Error bounds on the dipole moment μ_z of cyanogen iodide

Cyanogen iodide, ICN, is linear, in the order I–C–N along z. It has I–C = 2.01 Å and C–N = 1.16 Å. Ĥ is the Coulomb Hamiltonian of 10 electrons (28 more are frozen) in 8 orbitals: 9σ² 3π⁴ 4π⁴ of Hartree–Fock (RHF) in def2-TZVP (whose core potential replaces a further 28 electrons, not counted in the labels), and the span of their 3 most occupied MP2 natural virtuals. Its rounded integrals define a finite-basis problem, not the continuum one. Energies are in mEh, with totals counted from E(RHF) = −388.981 Eh. The Fock levels are 9σ −563, 3π −521, 4π −413, 5π 296 and 10σ 703. Percentages are uncertified weights of vectors in excitations i → a of the RHF determinant (only the largest are listed).

ψ is the lowest of 326 ¹A₁ states (in C₂v), and A is the dipole moment μ_z, Σqz over all charges q, about the centre of nuclear charge (in D). Operators are projected on these states. Enclose ⟨A⟩ in ψ from the means E, a and standard deviations σ, Δ of Ĥ, A in trial states φ: the normalized Møller–Plesset wavefunctions through a given order. A sharp floor under the second level may be used. Bounds are rounded outwards. Widths are taken from the printed bounds; other table entries, intermediate steps and diagnostics use unrounded values.

As an exception, ratios quoted in the text come from the printed numbers. Bounds on sin θ are rounded up, and the worst-case cos θ down.

The one-electron matrix of A has the rounded eigenvalues −12.67 (×2), −11.71, −7.47, −7.06 (×2), 2.6 (×2), and the frozen electrons add 48.02. Filling the unrounded ones from either end with 5 pairs gives A₋ = −55.2 ≤ A ≤ A₊ = 15.3. Shell by shell, RHF gives 48.015 (frozen electrons) − 2×10.272 (9σ) − 4×7.556 (3π) − 4×0.297 (4π) ≈ −3.94. The determinant's Δ² = 4×2.96² (4π → 5π) + 4×1.66² (3π → 5π) + 2×2.01² (9σ → 10σ) ≈ 7.35², and its σ² = 399² is 40% 3π² → 5π², 20% 3π 4π → 5π² and 17% 9σ 3π → 5π 10σ. The second ¹A₁ level (49% 4π → 5π), rounded down, is β = 305. A verified Cholesky factorization of Ĥ − β plus a rank-one term proves that only ψ lies below it (this step needs the whole matrix, and is not timed below).

Write ψ = φ cos θ + χ sin θ, with χ ⊥ φ. Any admixture of levels above β adds to the spread of φ's energy, so (Temple, Eckart) tan θ ≤ σ/(β − E), which for order 1 is 134.8/(305 + 89.7): at worst, sin θ = 0.324 and cos θ = 0.9460. If B ⪰ 0 has mean b in φ, Cauchy–Schwarz gives ⟨B⟩ ≥ ⟨ψ|B|φ⟩²/b ≥ (b cos θ − Δ sin θ)²/b for a positive bracket (Weinhold). Here a = −3.86 and Δ = 5.934. For B = A + 55.2 the bracket is 51.34×0.9460 − 5.934×0.324 = 46.65, so ⟨A⟩ ≥ −55.2 + 46.65²/51.34 ≈ −13. For B = 15.3 − A the bracket is 19.16×0.9460 − 5.934×0.324 = 16.20, so ⟨A⟩ ≤ 15.3 − 16.20²/19.16 ≈ 2.

The same steps for each trial state, with the milliseconds taken to find it, give:
φ | dimension | ms | E | σ | a | Δ | sin θ ≤ | lower | upper
RHF | 1 | <0.1 | 0.0 | 399 | −3.94 | 7.35 | 0.795 | −42.8 | 13.6
order 1 | 43 | 0.2 | −89.7 | 135 | −3.86 | 5.93 | 0.324 | −12.8 | 1.6
order 2 | 249 | 0.3 | −96.8 | 37.1 | −3.87 | 5.86 | 0.0920 | −5.4 | −2.6
order 3 | 326 | 0.3 | −97.6 | 16.3 | −3.85 | 5.83 | 0.0406 | −4.5 | −3.3
order 4 | 326 | 0.4 | −97.7 | 8.10 | −3.85 | 5.81 | 0.0202 | −4.11 | −3.60
order 6 | 326 | 0.4 | −97.8 | 2.76 | −3.84 | 5.81 | 0.00685 | −3.93 | −3.76
order 8 | 326 | 0.5 | −97.8 | 1.52 | −3.841 | 5.81 | 0.00379 | −3.886 | −3.797

The RHF value, −3.93803, is first excluded by order 6, and order 8 proves that correlation in this space raises ⟨A⟩ by 0.052 to 0.142 D. ⟨A⟩ is negative, as order 2 is the first to prove, so that the N end is the negative one. The width at order 8 is 91% of 0.0973, the distance from RHF's −3.9380 to the uncertified true −3.8407.

Diagonalization (uncertified) gives E₀ = −97.80 and ⟨A⟩ = −3.8407, and locates the slack. For some of the trial states, the table compares the bound on sin θ that an exact E₀ would allow with the true value, and then shows what the error χ is made of and how much it changes ⟨A⟩:
φ | E − E₀ | Eckart's √((E − E₀)/(β − E₀)) | true sin θ | χ | cosine of χ and (A − a)φ | linear term, sin 2θ ⟨χ, Aφ⟩ | ⟨A⟩ − a
order 1 | 8.1 | 0.15 | 0.074 | 56% doubles | 0.0089 | 0.0078 | 0.020
order 2 | 1.0 | 0.051 | 0.032 | 72% doubles | 0.075 | 0.028 | 0.030
order 3 | 0.23 | 0.024 | 0.016 | 80% doubles | 0.029 | 0.0055 | 0.0061
order 4 | 0.056 | 0.012 | 0.0082 | 83% doubles | 0.053 | 0.0050 | 0.0052
order 6 | 0.0042 | 0.0033 | 0.0021 | 85% doubles | 0.084 | 0.0021 | 0.0021

At order 2, the bound on sin θ is 2.9 times the truth: it allows for an error only 403 above E₀, while the root-mean-square excitation is 1160. For order 2, (A − a)φ is 89% singles and χ mainly doubles, and taking the two as parallel overstates the linear term 13-fold.

With order 8's sin θ ≤ 0.00379, other observables are bounded too:
observable | range | RHF | a | Δ | lower | upper
occupation of 5π, the number of electrons in that shell | [0, 4] | 0 | 0.1193 | 0.479 | 0.1157 | 0.1231
spatial extent, Σr² over the 10 active electrons, about the centre of nuclear charge (in a₀²) | [120, 227] | 162.91 | 162.75 | 11.6 | 162.66 | 162.85

Varying I–C, with new orbitals, order 8 gives:
I–C | β − E | σ | sin θ ≤ | range | a | Δ | lower | upper
1.70 Å | 370 | 1.39 | 0.00375 | [−53.3, 14.1] | −3.510 | 6.38 | −3.559 | −3.462
2.01 Å | 403 | 1.52 | 0.00379 | [−55.2, 15.3] | −3.841 | 5.81 | −3.886 | −3.797
2.40 Å | 363 | 0.901 | 0.00249 | [−63.9, 26.8] | −4.520 | 6.95 | −4.556 | −4.485
2.70 Å | 243 | 0.874 | 0.00360 | [−72.6, 25.6] | −4.97 | 7.55 | −5.03 | −4.91
3.20 Å | 135 | 1.95 | 0.0145 | [−86, 26] | −4.66 | 7.63 | −4.91 | −4.43

So ⟨A⟩ falls at each step up to 2.70 Å.